Stability against breakup of charges (−2, −3, +6, −1) of masses (2, 2, 1.5, 1) in a plane

Four point charges move in a continuous plane, with H = Σ pᵢ²/2mᵢ + Σᵢ<ⱼ qᵢqⱼ/rᵢⱼ and ħ = 1. Particles 1 to 4 have charges −2, −3, +6, −1 and masses 2, 2, 1.5, 1. E is the bottom of the spectrum, at zero total momentum. Labels such as 13 name groups of particles. Is there a bound state, and by how much?

All bounds are rounded outwards (lower ones down, upper ones up). Percentages come from the printed numbers and, except the first trial function's, are rounded down.

By the HVZ theorem the continuum starts at the lowest breakup into two fragments. A trial energy proves binding only against lower bounds on those. A fragment with no attraction counts as 0, and a pair with attraction −g/r and ν = 1/mᵢ + 1/mⱼ has −2g²/ν. Triples are bounded below by a verified local energy (Barta) or by their pairs. Upper bounds come from Gaussians or from their own breakups. Rounded outwards:
13: g = 12, ν = 7/6, energy [−246.86, −246.85]
23: g = 18, ν = 7/6, energy [−555.43, −555.42]
34: g = 6, ν = 5/3, energy −43.2
123: [−669.60, −666.29], at least 19% below its pair 23
134: [−273.16, −272.06], at least 10% below its pair 13
234: [−572.36, −569.94], at least 2.6% below its pair 23

The breakups are:
fragments | their charges | energy
123 + 4 | +1, −1 | [−669.60, −666.29]
234 + 1 | +2, −2 | [−572.36, −569.94]
14 + 23 | −3, +3 | [−555.43, −555.42]
134 + 2 | +3, −3 | [−273.16, −272.06]
13 + 24 | +4, −4 | [−246.86, −246.85]
12 + 34 | −5, +5 | −43.2
124 + 3 | −6, +6 | 0
The lowest is 123 + 4. If the lowest breakup has oppositely charged fragments, their 1/r tail binds them. Here every breakup is of that type. So the system is bound whatever a trial function gives.

A first trial function is exp(−Σ aᵢⱼrᵢⱼ²), with a₁₃ = 61, a₂₃ = 360, a₃₄ = 0.61 and the rest zero. Its kinetic energy is Σaν ≈ (61 × 7/6 + 360 × 7/6 + 0.61 × 5/3) ≈ 492. Each ⟨1/r⟩ is √(2π/Ω), where Ω is the pair's resistance in a network of conductances aᵢⱼ: Ω₁₂ = 0.01917, Ω₁₃ = 0.01639, Ω₁₄ = 1.656, Ω₂₃ = 0.002778, Ω₂₄ = 1.642, Ω₃₄ = 1.639. The potential energy is 6 × 18.10 − 12 × 19.58 + 2 × 1.948 − 18 × 47.56 + 3 × 1.956 − 6 × 1.958 ≈ −984. The total, about −492, is 27% short of −669.60.

Sums of such Gaussians, with every aᵢⱼ locally optimized as a random search adds terms, under a growing cap on their widths, give in ball arithmetic the upper bounds U. Margins are relative, and rounded down.
Gaussians | U | margin below −669.60 | below −666.29 (no proof) | seconds
1 | −507 | −24.3% | −24.0% | 0.02
3 | −626 | −6.52% | −6.05% | 0.06
8 | −661 | −1.29% | −0.794% | 0.2
20 | −667.29 | −0.345% | 0.150% | 0.7
60 | −668.29 | −0.196% | 0.300% | 1.9
200 | −668.45 | −0.172% | 0.324% | 8.9

The system is bound, as argued above. But U doesn't get below −669.60, so no least binding energy is proved. A separate splitting of H into triples gives E ≥ −674.4, so the binding energy is at most 8.11.

In the last trial state (⟨1/r⟩ is rounded so as to raise the energy, and ⟨r⟩ is uncertified):
pairs | qᵢqⱼ | ⟨1/r⟩ | ⟨r⟩ | ⟨r⟩ of the pair alone
12 | +6 | 25.044 | 0.0669 | –
13 | −12 | 33.763 | 0.0607 | 0.0486
14 | +2 | 3.9517 | 0.501 | –
23 | −18 | 59.821 | 0.0338 | 0.0324
24 | +3 | 4.1149 | 0.498 | –
34 | −6 | 4.2454 | 0.498 | 0.139